H₂⁺ at a bond length of 10 in a spheroidal cavity, lowest πu state: a short moment bootstrap, with its complete proof

An electron moves around two fixed nuclei on the z axis: A, of charge 1, at z = −5, and B, of charge 1, at z = 5. Its distances are a from A and b from B. A hard wall confines it to a + b ≤ 30. E is the lowest level with angular momentum 1 about the z axis. In atomic units, without the constant Coulomb energy between A and B,
  H = −∇²/2 + V, with V = −1/a − 1/b.
A large variational calculation gives a computed E, which guides the searches but is not used in the proofs. The task is to bound E from both sides without a basis set, by a proof that can be checked by hand.

The configurations are |a − b| ≤ 10 ≤ a + b ≤ 30. Let c = (a² + b² − 100)/(2ab), the cosine of the angle between the directions to A and B. The lowest state is unique and has no nodes beyond those that its symmetry forces, so it is χ times a function of a and b that is symmetric in a and b, where χ = x + iy. As ∇²χ = 0, ∇²(χf) = χΔf, where Δf = ∇²f + 2∇χ·∇f/χ. Then
  |∇a|² = 1, |∇b|² = 1, ∇a·∇b = c, Δa = 4/a, Δb = 4/b.

Let ψ be the lowest state, ⟨X⟩ the mean of X with weight |ψ|², and g = ∇ ln(ψ/χ). For any function f, ⟨f(H − E)⟩ = 0, which after integrating by parts reads
  ⟨f|g|²/2 + f(V − E) − Δf/4⟩ = 0.
For any vector field Y, integrating by parts gives
  ⟨Y·g + div Y/2⟩ = 0,
where div includes the weight |χ|², so that div(h∇v) = ∇h·∇v + hΔv. Here Y and ∇f must stay bounded near the charges, have no jumps, and grow at most like a power, so that no boundary term is left. The bootstrap keeps a few of these identities, forgets that they come from a wave function, and allows any probability distribution of the configuration and of g that satisfies them. The bound is the lowest energy of any allowed distribution. An identity that this distribution already satisfies can't improve it alone. One that it violates may not either, if other distributions tie with it. To prove a bound, add the identities with multipliers, so that f and Y become sums. Completing the square in g gives
  ⟨f(V − E) − Δf/4 + div Y/2 − |Y|²/(2f)⟩ ≤ 0, provided that f ≥ 0.
So if the function in these brackets is nowhere negative with E₀ in place of E, then (E − E₀)⟨f⟩ ≥ 0, and E ≥ E₀. “Proved” means that this was verified rigorously for all configurations by Bernstein subdivision. Proved bounds are rounded outwards. Limits are for ε → 0⁺, and a vanishing probability can still add to a mean that is large there. The distributions are rounded, so they meet even the kept identities only to within about 3% of their terms.

Each round scans a list of 10 simple identities for single additions, taking each f with its matching Y. It also looks for groups, by adding all the identities up to some degree and, if they gain, dropping the least useful in turn. It sets aside additions that gain too little, are numerically doubtful, or would make more than 7 identities in all. Of the rest it keeps the one with the largest estimate of ln(old gap/new gap)/(n + 1), even if another has a better bound. Here n is the number of identities added, and the gap is to the computed E. Any other additions shown are picked afterwards, and only if their bounds are worse and don't nearly tie. The tests on the distributions also come afterwards, and play no part in the choice.

Start with (1) and (2):
  (1) f = 1: ⟨|g|²⟩/2 − ⟨1/a⟩ − ⟨1/b⟩ − E = 0.
  (2) Y = ∇a + ∇b: ⟨∇a·g⟩ + ⟨∇b·g⟩ + 2⟨1/a⟩ + 2⟨1/b⟩ = 0.
With f = 1 and Y = 0.5∇a + 0.5∇b, E ≥ −0.5 is proved.
The allowed distribution with the lowest energy is about this one (computed), which no wave function has:
  probability 1 at a = 20, b = 10 (at the wall, on the axis, on the side of B), with g = −0.5∇a − 0.5∇b
  probability 0.85ε at a = 10 + ε, b = ε (at B), with g = −0.5∇a − 0.5∇b

Round 1. Some of the candidate identities, tested on this distribution with E = −0.5:
  (3) Y = a∇a + b∇b: ⟨a∇a·g⟩ + ⟨b∇b·g⟩ + 5 = 0.
    Here the left side is −20.0 − 10.0 + 5.0 ≈ −25.0.
  (4) Y = a∇b + b∇a: ⟨b∇a·g⟩ + ⟨a∇b·g⟩ + 2⟨a/b⟩ + 2⟨b/a⟩ + ⟨c⟩ = 0.
    Here the left side is −10.0 − 20.0 + 21.0 + 1.0 + 1.0 ≈ −7.0.
  (5) Y = a²∇a + b²∇b: ⟨a²∇a·g⟩ + ⟨b²∇b·g⟩ + 3⟨a⟩ + 3⟨b⟩ = 0.
    Here the left side is −400 − 100 + 60 + 30 ≈ −410.
Adding identities to those kept so far would give (computed):
  (3): E ≥ −0.275
  (3) and (4): E ≥ −0.240
  (4): no gain (meaning under about 1% of what is left to gain)
  (5): E ≥ −0.292
Keep (3) and (4). The optimum is near f = 1 and Y = (0.287 − 0.024a + 0.0265b)∇a + (0.287 + 0.0265a − 0.024b)∇b.
The search goes on, and adds identities in one more round. A short proof is then sought for each round in turn, from the last back, and this is the latest round that gives one. The best bound proved along the way, by Bernstein subdivision, is E ≥ −0.2371, with f = 1 + 0.014a² + 0.014b² and Y = (0.234 + 0.014a + 0.007b − 0.0004a² + 0.009b²)∇a + (0.234 + 0.007a + 0.014b + 0.009a² − 0.0004b²)∇b.

No short proof is found for E₀ = −0.241 or −0.244, so settle for E₀ = −0.25. Try larger and larger scales for the multipliers, rounding them to whole numbers one at a time and optimizing the rest again. The shortest proof found has f = 36 and Y = (11 − a + b)∇a + (11 + a − b)∇b. Then
  Δf = 0
  div Y = 44/a + 44/b − 10 + 4a/b + 4b/a + 2c
  |Y|² = (11 − a + b)² + (11 + a − b)² + 2c(11 + a − b)(11 − a + b)
  U = f(V − E₀) − Δf/4 + div Y/2 = −14/a − 14/b + 4 + 2a/b + 2b/a + c
No term of f is negative, so it remains to show that 2fU ≥ |Y|². Multiply by D = ab, which is positive:
  2DU = −100 − 28a − 28b + 5a² + 8ab + 5b²
  D|Y|² = −12100 + 221a² + 42ab + 221b² − a⁴ + 4a³b − 6a²b² + 4ab³ − b⁴
  N = D(2fU − |Y|²) = 8500 − 1008a − 1008b − 41a² + 246ab − 41b² + a⁴ − 4a³b + 6a²b² − 4ab³ + b⁴
N/(Df²) is lowest near a = 10, b = 3.9, so try simple squares, including some that are small there, along with factors that can't be negative in any configuration, and choose among them by linear programming:
  N = (38 − a² + 2ab − b²)² + 39(13 − a − b)² + 4(10 + a − b)(10 − a + b) + 65 + 6a + 6b + 8ab
In the final forms, every term is a product of squares and of factors that are nonnegative in the allowed ranges, so N ≥ 0 everywhere, and E ≥ −0.25.

For an upper bound, try ψ = χP, with P equal to (30 − a − b) times a polynomial. With the parameters optimized (computed), a constant polynomial gives −0.1658. Add up to three more terms, one at a time, for as long as each closes at least 5% of the gap to the computed E and leaves the working short.
For the first of them, eight candidates are tried. The best, and a few of those that do clearly worse, would give:
  (a + b)²: −0.1959
  (a − b)²: −0.1681
  a + b: −0.2025
  (a − b)⁴: −0.1677
Keep a + b.
The other seven are tried for the next term. The best, a² + b², would give −0.2195, but no short working is found with it, so it is not kept.

Take S = 0 and P = (26 − a − b)(30 − a − b). By the variational principle E ≤ ⟨WP² + |∇P|²/2⟩/⟨P²⟩, where ⟨X⟩ is now the mean of X with weight |χ|². Here
  W = V + ΔS/2 − |∇S|²/2 = −1/a − 1/b
  P² = 608400 − 87360a − 87360b + 4696a² + 9392ab + 4696b² − 112a³ − 336a²b − 336ab² − 112b³ + a⁴ + 4a³b + 6a²b² + 4ab³ + b⁴
  |∇P|²/2 = 3136(1 + c) − 224a(1 + c) − 224b(1 + c) + 4a²(1 + c) + 8ab(1 + c) + 4b²(1 + c)
Put a = 5(λ + μ) and b = 5(λ − μ). The volume element times |χ|² is proportional to (1 − μ²)(λ² − 1)(λ² − μ²), with μ from −1 to 1 and λ from 1 to 3. Every integrand is then a polynomial.
With the exact means, ⟨P²⟩ ≈ 1555.13 and ⟨WP² + |∇P|²/2⟩ ≈ −311.492, which proves E ≤ −0.2002.

Together, −0.25 ≤ E ≤ −0.2002, a window of 0.0498.